A four-state model of the Ge–Br spin correlation in GeBr⁺, bounded by hand

GeBr⁺ has a bond of 2.22 Å, with z pointing from Ge to Br. Take the Coulomb Hamiltonian Ĥ of 10 electrons (56 more are frozen) in 8 orbitals: 13σ² 14σ² 7π⁴ 15σ² of Hartree–Fock (RHF) in cc-pVTZ, and the 3 virtual combinations closest to the STO-3G space. A is the Ge–Br spin correlation, the scalar product of the valence spins on the two atoms. Atomic orbitals are the valence STO-3G functions, projected on the active orbitals and Löwdin-orthogonalized.

Keep only the RHF determinant Φ and the normalized parts 7π 15σ → 8π 16σ of ĤΦ, 7π → 8π of AΦ and 14σ² → 8π² of ĤΦ. In that order, rounding defines a finite model. With rows separated by semicolons, the energy above Φ's, in 0.01 Eh, is
H = [0, 9, 0, 8; 9, 82, −15, 0; 0, −15, 33, 1; 8, 0, 1, 91],
and A = −0.5718 + 0.01B, with
B = [0, 0, 35, 0; 0, −24, 13, 0; 35, 13, −39, 0; 0, 0, 0, −9].
Enclose ⟨B⟩ in the lowest eigenvector ψ of H, whose eigenvalue is E₀. Bounds are rounded outwards.

The bounds on s² and 2sΔ, and the second proof's energy U, are rounded up before they are used. Widths and the percentage come from the printed numbers.

Without its first row and column, H has Gershgorin discs that start at 82 − 15 = 67, 33 − 15 − 1 = 17 and 91 − 1 = 90. By interlacing, its second eigenvalue is at least β = 17. The discs of B give −87 ≤ B ≤ 35. A trial vector with mean energy U and variance σ² is within an angle of ψ whose sine s obeys s² ≤ σ²/(σ² + (β − U)²). If B has mean b and variance Δ² in it, splitting ψ along and across it gives b − 2sΔ − s²(b + 87) ≤ ⟨B⟩ ≤ b + 2sΔ + s²(35 − b).

Φ itself has U = b = 0, σ² = 9² + 8² = 145 and Δ² = 35² = 1225. So s² ≤ 145/(145 + 17²) ≈ 0.335, 2sΔ ≤ 40.6, and ⟨B⟩ lies in [−70, 53].

First-order perturbation theory gives (1, −9/82, 0/33, −8/91), and 20 times that rounds to v = (20, −2, 0, −2). Then v·v = 408, Hv = (−34, 16, 28, −22) and Bv = (0, 48, 674, 18), so U = −668/408 ≈ −1.63725, σ² = 2680/408 − U² ≈ 3.8880, b = −132/408 ≈ −0.324 and Δ² = 456904/408 − b² ≈ 1120. So s² ≤ 3.8880/(3.8880 + 18.637²) ≈ 0.0111, 2sΔ ≤ 7.06, and ⟨B⟩ lies in [−9, 8].

Correcting each entry but the first by its residual over H_ii − U gives (20, −2 − 12.7/83.6, −28/34.6, −2 + 25.3/92.6), and 5 times that rounds to v = (100, −11, −4, −9). Then v·v = 10218, Hv = (−171, 58, 24, −23) and Bv = (−140, 212, 3513, 81), so U = −17627/10218 ≈ −1.725093, σ² = 33710/10218 − U² ≈ 0.32313, b = −31113/10218 ≈ −3.045 and Δ² = 12412274/10218 − b² ≈ 1205. So s² ≤ 0.32313/(0.32313 + 18.725²) ≈ 0.000921, 2sΔ ≤ 2.11, and ⟨B⟩ lies in [−5.3, −0.8].

A second proof needs no gap. If H + λB − L is positive, its mean in ψ gives λ⟨B⟩ ≥ L − E₀ ≥ L − U, with U = −1.725 from the last v. Each L is just under the lowest eigenvalue of H + λB, found numerically, at the best of 12 round λ of each sign. For λ = 0.01 and L = −1.7701 that matrix is [1.7701, 9, 0.35, 8; 9, 83.5301, −14.87, 0; 0.35, −14.87, 34.3801, 1; 8, 0, 1, 92.6801]. Eliminating from the last row up, exactly but shown rounded, leaves [1.07955, 9, 0.26368; 9, 83.5301, −14.87; 0.26368, −14.87, 34.36931], then [1.07753, 9.11408; 9.11408, 77.09654], and finally 1.07753 − 9.11408²/77.09654 ≈ 9×10⁻⁵. All pivots are positive, so ⟨B⟩ ≥ (−1.7701 + 1.725)/0.01 = −4.51.

For λ = −0.01 and L = −1.6983 that matrix is [1.6983, 9, −0.35, 8; 9, 83.9383, −15.13, 0; −0.35, −15.13, 35.0883, 1; 8, 0, 1, 92.7883]. Eliminating from the last row up, exactly but shown rounded, leaves [1.00856, 9, −0.43622; 9, 83.9383, −15.13; −0.43622, −15.13, 35.07752], then [1.00313, 8.81185; 8.81185, 77.41227], and finally 1.00313 − 8.81185²/77.41227 ≈ 8×10⁻⁵. All pivots are positive, so ⟨B⟩ ≤ (−1.6983 + 1.725)/(−0.01) = −2.67.

The second proof's interval is 2.4 times narrower than the first proof's best. Together they put ⟨B⟩ in [−4.51, −2.67], and this model's ⟨A⟩ in [−0.6169, −0.5985]. Diagonalization (uncertified) gives E₀ = −1.7303, a second eigenvalue of 28.9 against β = 17, and ⟨B⟩ = −3.586, of whose size the width is 51%. With all ¹A₁ states of these orbitals, ⟨A⟩ would be −0.702; the bounds cover neither the truncation nor the rounding.